Lattice gas on a chain with the infinite-range repulsion 64(1/2)ʳ, altered at short range

Each site of an infinite chain holds at most one classical particle, and every pair at distance r costs V(r) = 64(1/2)ʳ, except that V(1) = 20. Bound the least energy per site, E₀, over all configurations of density θ = 2/7, 2/5, 1/2 or 4/7.

Bounds, including those on the terms of a sum, are rounded outwards (lower ones down, upper ones up) after allowing for numerical error, so even a round value can move by one in the last place. Gaps come from the printed bounds.

Number the particles along the chain. The distance from one to its k-th successor is an integer with mean k/θ. If a potential U is convex, Jensen's inequality says that it costs least when that distance takes only the two nearest integers. Summing over k gives Hubbard's lower bound.

Here V = 20, 16, 8, 4, 2, 1, … is not convex, as its second difference is −4 at r = 2. The greatest convex U below V differs from it in U(2) = 14.

Another bound treats distances below R exactly, by a linear program over the frequencies of R-site windows. The positive tail can be dropped, or kept as a convex potential by extending it linearly inwards. For R = 2 the extension is 24 at r = 1, which leaves −4 for the windows. Hubbard's bound on the convex part is then added to theirs.

At θ = 2/7, k = 1 to 2 cost at least (U(3) + U(4))/2 = 6 and U(7) = 0.5 per particle. Each further 2 in k adds 7 to the distances, and all those terms add at least 0.0511. The sum, times θ, gives E₀ ≥ 1.8717. Particles at ⌊k/θ⌋ repeat 1001000 and have just these distances, at all of which U = V, so they are a ground state, and the same series, rounded up, gives E₀ ≤ 1.8718.

At θ = 2/5, k = 1 to 2 cost at least (U(2) + U(3))/2 = 11 and U(5) = 2 per particle. Each further 2 in k adds 5 to the distances, and all those terms add at least 0.4516. The sum, times θ, gives E₀ ≥ 5.3806. The most even pattern, 10100 repeated, has E ≤ 5.7807. Repeating 1100100100 does better, with E ≤ 5.5942. So Hubbard's bound leaves a gap of 3.8% of that energy. The table gives the lower bounds from windows, with their gaps.

R | tail dropped | tail kept
2 | 0 (100%) | 4.1806 (25%)
6 | 5.2000 (7.0%) | 5.5806 (0.24%)
8 | 5.5500 (0.79%) | 5.5931 (0.020%)
10 | 5.5625 (0.57%) | 5.5931 (0.020%)

So 5.5931 ≤ E₀ ≤ 5.5942.

At θ = 1/2, k = 1 costs at least U(2) = 14 per particle. Each further step in k adds 2 to the distances, and all those terms add at least 5.3333. The sum, times θ, gives E₀ ≥ 9.6666. The most even pattern, 10 repeated, has E ≤ 10.6667. Repeating 1100 does better, with E ≤ 9.8001. So Hubbard's bound leaves a gap of 1.4%.

R | tail dropped | tail kept
2 | 0 (100%) | 8.6666 (12%)
6 | 9.5000 (3.1%) | 9.7916 (0.087%)
8 | 9.6250 (1.8%) | 9.7916 (0.087%)
10 | 9.7812 (0.19%) | 9.7994 (0.0071%)

So 9.7994 ≤ E₀ ≤ 9.8001.

At θ = 4/7, k = 1 to 4 cost at least (U(1) + 3U(2))/4 = 15.5, (U(3) + U(4))/2 = 6, (3U(5) + U(6))/4 = 1.75 and U(7) = 0.5 per particle. Each further 4 in k adds 7 to the distances, and all those terms add at least 0.222. The sum, times θ, gives E₀ ≥ 13.698. The most even pattern, 1101010 repeated, has E ≤ 14.556. Repeating 1101100 does better, with E ≤ 14.138. So Hubbard's bound leaves a gap of 3.1%.

R | tail dropped | tail kept
2 | 2.857 (80%) | 12.841 (9.2%)
6 | 13.428 (5.0%) | 14.127 (0.078%)
8 | 14.000 (0.98%) | 14.127 (0.078%)
10 | 14.089 (0.35%) | 14.136 (0.014%)

So 14.136 ≤ E₀ ≤ 14.138.

The linear programs took 0.5 s.